Bound states of a network with three attractive vertices and one lead

The wires are AC, AL, BD, BI, CJ, DG, EF, FI, FM, HK, JL of length 1; AB, DE, GH, HJ, KM of length 2. A half-infinite lead starts at D. A continuous ψ has the energy ∫ψ′² + Σαψ(vertex)², with α = −2 at C; α = −1 at E and M; α = 0 at F and H; α = 1 at A, B, D, G, I, J, K and L. Count the levels λ = −κ² below the continuum, and bound them.

Bounds on λ and κ are rounded outwards (lower ones down, upper ones up), and for the supersolution κ coth κℓ is rounded down and κ/sinh κℓ up. Percentages and factors come from the printed bounds, and are rounded up.

For given vertex values, named after the vertices, the least energy is approached with ψ linear on the wires and nearly constant on the leads:

7A²/2 + 7B²/2 + 7D²/2 + E²/2 + 3F² + 5G²/2 + 2H² + 3I² + 7J²/2 + 5K²/2 + 3L² + M²/2 − AB − 2AC − 2AL − 2BD − 2BI − 2CJ − DE − 2DG − 2EF − 2FI − 2FM − GH − HJ − 2HK − 2JL − KM
= (1/2)(E − D − 2F)² + (5/2)(G − 2D/5 − H/5)² + 3(I − B/3 − F/3)² + (5/2)(K − 2H/5 − M/5)² + 3(L − A/3 − J/3)² + (2/5)(M − 5F/2 − H/2)² + (19/6)(A − 3B/19 − 6C/19 − 2J/19)² − (6/19)(C + B/2 + 7J/2)² + 7(J + B/14 − H/14)² + (263/84)(B − 84D/263 − 28F/263 + 3H/263)² + (2999/1315)(D − 1455F/2999 − 248H/2999)² − (14429/5998)(F + 75H/307)² + (458/307)H².

With two negative squares, there are exactly two negative levels.

Cutting every wire at its midpoint lowers all levels, and forcing ψ = 0 at a vertex's neighbours raises the lowest. Either way, each attractive vertex is left at the centre of a star, whose κ solves one equation.

vertex | cut star | pinned star
C | κ[2 tanh(κ/2)] = 2, κ ≤ 1.544 | unbound: Σ1/ℓ = 2 ≥ 2
E, M | κ[tanh(κ/2) + tanh(κ)] = 1, κ ≤ 0.888 | unbound: Σ1/ℓ = 3/2 ≥ 1

So λ₁ ≥ −2.39. No pinned star binds, though the network does.

For given vertex values, the least energy plus κ²∫ψ² is a quadratic form. Its matrix Q has the diagonal α + κ×(leads) + Σκ coth κℓ and the off-diagonals −κ/sinh κℓ. At κ = 0.82, (κ coth κℓ, κ/sinh κℓ) is (1.214, 0.897) for ℓ = 1; (0.884, 0.331) for ℓ = 2. Rounded down and applied to (26, 3, 109, 1, 2, 2, 1, 4, 2, 26, 2, 14, 3), Q gives

A: 4.312×26 − 0.331×3 − 0.897×(109 + 14) = 0.788
B: 4.312×3 − 0.331×26 − 0.897×(1 + 2) = 1.639
C: 0.428×109 − 0.897×(26 + 26) = 0.008
D: 5.132×1 − 0.897×(3 + 1) − 0.331×2 = 0.882
E: 1.098×2 − 0.331×1 − 0.897×2 = 0.071
F: 3.642×2 − 0.897×(2 + 2 + 3) = 1.005
G: 3.098×1 − 0.897×1 − 0.331×4 = 0.877
H: 2.982×4 − 0.331×(1 + 26) − 0.897×2 = 1.197
I: 3.428×2 − 0.897×(3 + 2) = 2.371
J: 4.312×26 − 0.897×(109 + 14) − 0.331×4 = 0.457
K: 3.098×2 − 0.897×4 − 0.331×3 = 1.615
L: 3.428×14 − 0.897×(26 + 26) = 1.348
M: 1.098×3 − 0.897×2 − 0.331×2 = 0.838

Such a positive vector with no negative row (a supersolution) makes Q positive semidefinite, so λ₁ ≥ −0.6724. In general Q has one negative pivot for each level below −κ². Take the pivots from A to M.

At κ = 0.815 they are 4.30, 4.28, 0.236, 4.93, 1.07, 2.88, 2.92, 2.93, 2.94, 0.856, 2.81, 0.032, 0.699, and at 0.814 the negative one is L's −0.065, so −0.6643 ≤ λ₁ ≤ −0.6625.
At κ = 0.474 they are 3.79, 3.74, −0.101, 4.02, 0.669, 1.83, 2.46, 2.28, 2.34, 12.9, 2.31, 3.36, 0.0015, and at 0.473 the negative ones are C's −0.10 and M's −0.0013, so −0.22468 ≤ λ₂ ≤ −0.22372.

Against those upper bounds, κ² of the deepest cut stars overstates the binding energies by at most a factor of 3.6 and a factor of 3.6, and the supersolution, with κ set just above the numerical ground state's, overstates the first by at most 1.5%.